Frustrating spins 1/2 on a 13-site fragment of the face-centred cubic lattice

All 13 sites have spin s = 1/2. H = Σ J Sᵢ·Sⱼ over 21 bonds:
J = 1 on 1–4, 2–6, 4–7, 4–8, 5–9, 6–8, 8–9, 8–13, 11–13, 12–13
J = −1 on 1–3, 2–5, 4–6, 9–13, 10–11
J = x on 3–7, 6–9, 7–8, 7–12, 8–12, 10–12
As x rises from 0, bound the first point x* at which the ground state's total spin changes.

Bounds are rounded outwards (lower ones down, upper ones up), and the intercepts and slopes of the states' lines are rounded up. Percentages come from the printed bounds.

Write H = A + xB. For x ≤ 0, Lieb–Mattis applies to the sublattices {1,2,3,5,7,8,10,11,12} and {4,6,9,13}, of spins 9×1/2 = 9/2 and 4×1/2 = 2, so S = 5/2. Let E be the lowest energy with S = 5/2, and F that of the other 6 sectors. Certified diagonalization (0.1 s) gives, at x = 0:
S | multiplets | energy ≥ | slope ⟨B⟩ ≤
1/2 | 429 | −4.949 | 0.704
3/2 | 572 | −5.043 | 0.955
5/2 | 429 | −5.135 | 1.197
7/2 | 208 | −4.146 | 1.223
9/2 | 65 | −2.925 | 1.213
11/2 | 12 | −1.511 | 0.993
The one sector left out has energy ≥ 1.249.

Split B into solvable pieces, with S(…) summing spins:
  0.5 S₇·S(3,8,12) ≥ −0.5×(1/2)×(3/2 + 1) = −0.625; likewise S₁₂·S(7,8,10)
  0.5 S₇·S(3,8) ≥ −0.5×(1/2)×(1 + 1) = −0.5; likewise S₁₂·S(8,10)
  S₆·S₉ ≥ −(1/2)×(1/2 + 1) = −0.75
Pairs in several pieces get their full J: 2×0.5 = 1 on 3–7, 7–8, 7–12 (and pairs equivalent by symmetry). So B ≥ −2×0.625 − 2×0.5 − 0.75 = −3. By Weyl, F ≥ −5.043 − 3x while E's state at x = 0 gives E ≤ −5.134 + 1.197x, so x* ≥ 0.091/4.197 ≥ 0.0216.

E and F are concave, so they lie above their chords and below their states' lines ⟨A⟩ + x⟨B⟩. The spin holds while one of E's lines is under F's chords, and has changed once one of F's lines is under E's chords. A coarse scan first finds the spin changed at x = 0.5, so start there.
x = 0.5: E ≥ −4.621 with line −4.988 + 0.736x, and F ≥ −5.031 (S = 1/2) with line −4.364 − 1.332x.
  −5.134 + 1.197x minus F's chord is −0.091 at 0 and 0.4955 at 0.5, so x* ≥ 0.5×0.091/0.5865 ≥ 0.077.
  −4.364 − 1.332x minus E's chord is 0.771 at 0 and −0.409 at 0.5, so x* ≤ 0.5×0.771/1.18 ≤ 0.33.
x = 0.2: E ≥ −4.905 with line −5.123 + 1.093x, and F ≥ −4.872 (S = 3/2) with line −4.986 + 0.578x.
  [0, 0.2] is safe: at worst, at 0.2, −4.904 < −4.872.
  −5.123 + 1.093x minus F's chord is −0.0324 at 0.2 and 0.4545 at 0.5, so x* ≥ 0.2 + 0.3×0.0324/0.4869 ≥ 0.219.
  −4.986 + 0.578x minus E's chord is 0.0346 at 0.2 and −0.076 at 0.5, so x* ≤ 0.2 + 0.3×0.0346/0.1106 ≤ 0.294.
x = 0.35: E ≥ −4.75 with line −5.086 + 0.963x, and F ≥ −4.915 (S = 3/2) with line −4.672 − 0.69x.
  −5.123 + 1.093x minus F's chord is −0.0324 at 0.2 and 0.17455 at 0.35, so x* ≥ 0.2 + 0.15×0.0324/0.20695 ≥ 0.223.
  −4.672 − 0.69x minus E's chord is 0.095 at 0.2 and −0.1635 at 0.35, so x* ≤ 0.2 + 0.15×0.095/0.2585 ≤ 0.256.
x = 0.24: E ≥ −4.862 with line −5.116 + 1.064x, and F ≥ −4.859 (S = 3/2) with line −4.856 − 0.008x.
  [0.2, 0.24] is safe: at worst, at 0.24, −4.860 < −4.859.
  −5.123 + 1.093x minus F's chord is −0.00168 at 0.24 and 0.17455 at 0.35, so x* ≥ 0.24 + 0.11×0.00168/0.17623 ≥ 0.2410.
  −4.856 − 0.008x minus E's chord is 0.00408 at 0.24 and −0.1088 at 0.35, so x* ≤ 0.24 + 0.11×0.00408/0.11288 ≤ 0.2440.
x = 0.245: E ≥ −4.8562 with line −5.1158 + 1.0599x, and F ≥ −4.859 (S = 3/2) with line −4.8357 − 0.0945x.
  −5.1158 + 1.0599x minus F's chord is −0.002424 at 0.24 and 0.0028755 at 0.245, so x* ≥ 0.24 + 0.005×0.002424/0.0052995 ≥ 0.2422.
  −4.8357 − 0.0945x minus E's chord is 0.00362 at 0.24 and −0.0026525 at 0.245, so x* ≤ 0.24 + 0.005×0.00362/0.0062725 ≤ 0.2429.

So 0.2422 ≤ x* ≤ 0.2429. The width is 0.29% of the lower end, and Weyl's bound reached 8.9% of that end. To first order in x, S = 1/2 would cross at (−4.949 + 5.135)/(1.197 − 0.704) ≈ 0.377. Classical spins start to cant near 0.169. Further diagonalization finds a ground state with S = 3/2 at x = 0.244; S = 1/2 at x = 0.5, 1, 1.5, 2, 3, 5 and 10.